Jaynes–Cummings–Hubbard model on the two-leg ladder at filling 1

Each site of the infinite two-leg ladder holds any number of photons a, and one two-level atom with lowering operator σ, so that n = a†a + σ†σ counts excitations. A site has 2 leg bonds and 1 rung bond.
H = −Σ_leg K_ij − 2 Σ_rung K_ij + Σ u_i, with K_ij = a_i†a_j + h.c. and u = −40σ†σ − 40(a†σ + σ†a).
Bound e, the lowest energy per site at mean density ⟨n⟩ = 1.

Bounds and percentage ranges are rounded outwards (lower ends down, upper ends up), and the tail's coefficients down. Gaps and other percentages come from the printed numbers.

Anderson's bound writes H as a sum of overlapping cluster Hamiltonians h, each at least its lowest level. A chemical potential handles the density: replacing u by v = u + 21n shifts e by 21. Each h conserves N = Σ n, so small N can be diagonalized (levels at or near the minimum are rounded down, to certified floors). For the tail of large N, h is bounded by a sum of one-site floors, since ±K_ij ≤ n_i + n_j, and a tangent to the lower polariton, −20 − √(400 + 1600n), gives u ≥ −6889/126 − (800/63)n.
A leg bond has h = −K₁₂ + ¼(v₁ + v₂). On |σ, σ⟩, |a, σ⟩, |a, a⟩, |aσ, 0⟩, |a², 0⟩ (symmetrized) it is [−19/2, −10√2, 0, 0, 0; −10√2, 1/2, −10√2, −1, 0; 0, −10√2, 21/2, 0, −2; 0, −1, 0, 1/2, −10√2; 0, 0, −2, −10√2, 21/2]. For N = 0…5 the lowest levels are 0, −11.2159, −21.91735, −21.7444, −21.095, −20.069. For whole n the floor is (271/252)n − 13.669 ≥ n − 13.669 on each end, so h ≥ N − 27.338, which is at least −21.338 from N = 6 on.
A rung bond has 2 times the h of a leg bond.
So e ≥ −21 − 21.91735 + 1/2 × (−43.8347) ≥ −64.8347.

Trial states bound e from above. The best Gutzwiller product of one-site states that was found has n = 1. On-site energy −64.72136 and hopping 0 give e ≤ −64.7213. Products of clusters of 2 sites, holding all the rung bonds, give −64.7496. A pair gas starts from n = 1 everywhere, each site in its lowest state, with energy −64.7214. Exciting a bond to the normalized first-order correction to its two sites costs Δ = 49.55, with matrix element τ = 0.8378 and 1.676 on leg and rung bonds. Let ψ be the square root of a distribution that excites disjoint bonds with weight y² each, y = 0.017 and 0.034. As ψ ≥ 0 and no off-diagonal element of H is positive, other hops can be dropped, and a bond that is excited with probability w adds at most w(Δ − 2τ/y). The monomer–dimer recursion gives w ≥ 0.0002880 and 0.001153. With 1 and 1/2 bonds per site that adds at most −0.0423, so e ≤ −64.7637. Matrix-product states of bond dimension 2, 4, 8 and 12 give −64.7395, −64.7609, −64.7634 and −64.7639.

In the table, a cluster's bonds first have equal weights within a class, each with its share of its ends. Then each u, n and bond gets its own weight. The chemical potential is optimized for every entry. Sectors up to the listed N (lower for a row's smaller clusters) are certified one by one, on symmetric states, which hold the lowest level by Perron–Frobenius. A star is all the bonds at one site. An asterisk means that the tail's floor is reached, so a higher N could do better. Gaps from the reweighted bounds to −64.7639 are relative to T = 0.0858, the size of the hopping energy in the matrix-product state.
clusters | sites | N ≤ | states in the largest sector | e ≥ (equal) | e ≥ (reweighted) | gap | seconds
bonds | 2, 2 | 18 | 37 | −64.8347 | −64.8347 | 83% | 0.2
pairs of adjacent bonds of one class + rung bonds | 3, 2 | 10 | 211 | −64.8188 | −64.8079* | 51% | 0.5
stars | 4 | 12 | 2481 | −64.7828 | −64.7711* | 8.4% | 2
4-rings | 4 | 12 | 1186 | −64.7786 | −64.7786 | 17% | 0.7

For the stars, leaving the weights of n or of u unoptimized gives −64.7782 or −64.7823. With all weights free, also making equivalent sites agree on every P(n) up to n = 4 gives −64.7669. Thus −64.7669 ≤ e ≤ −64.7639, and the Gutzwiller bound is too high by 49% to 54% of T.

With the hopping scaled by s, using reweighted stars (the Gutzwiller bound stays at −64.7213):
s | e ≥
1/4 | −64.7245
1/2 | −64.7335
3/4 | −64.7490 (limited by the tail)
5/4 | −64.7985 (limited by the tail)
3/2 | −64.8323 (limited by the tail)
2 | −64.9238 (limited by the tail)
As e is concave in s, the true hopping energy at s = 1 is at least (−64.8323 + 64.7639)/0.5 = −0.1368 and at most (−64.7639 + 64.7335)/0.5 = −0.0608.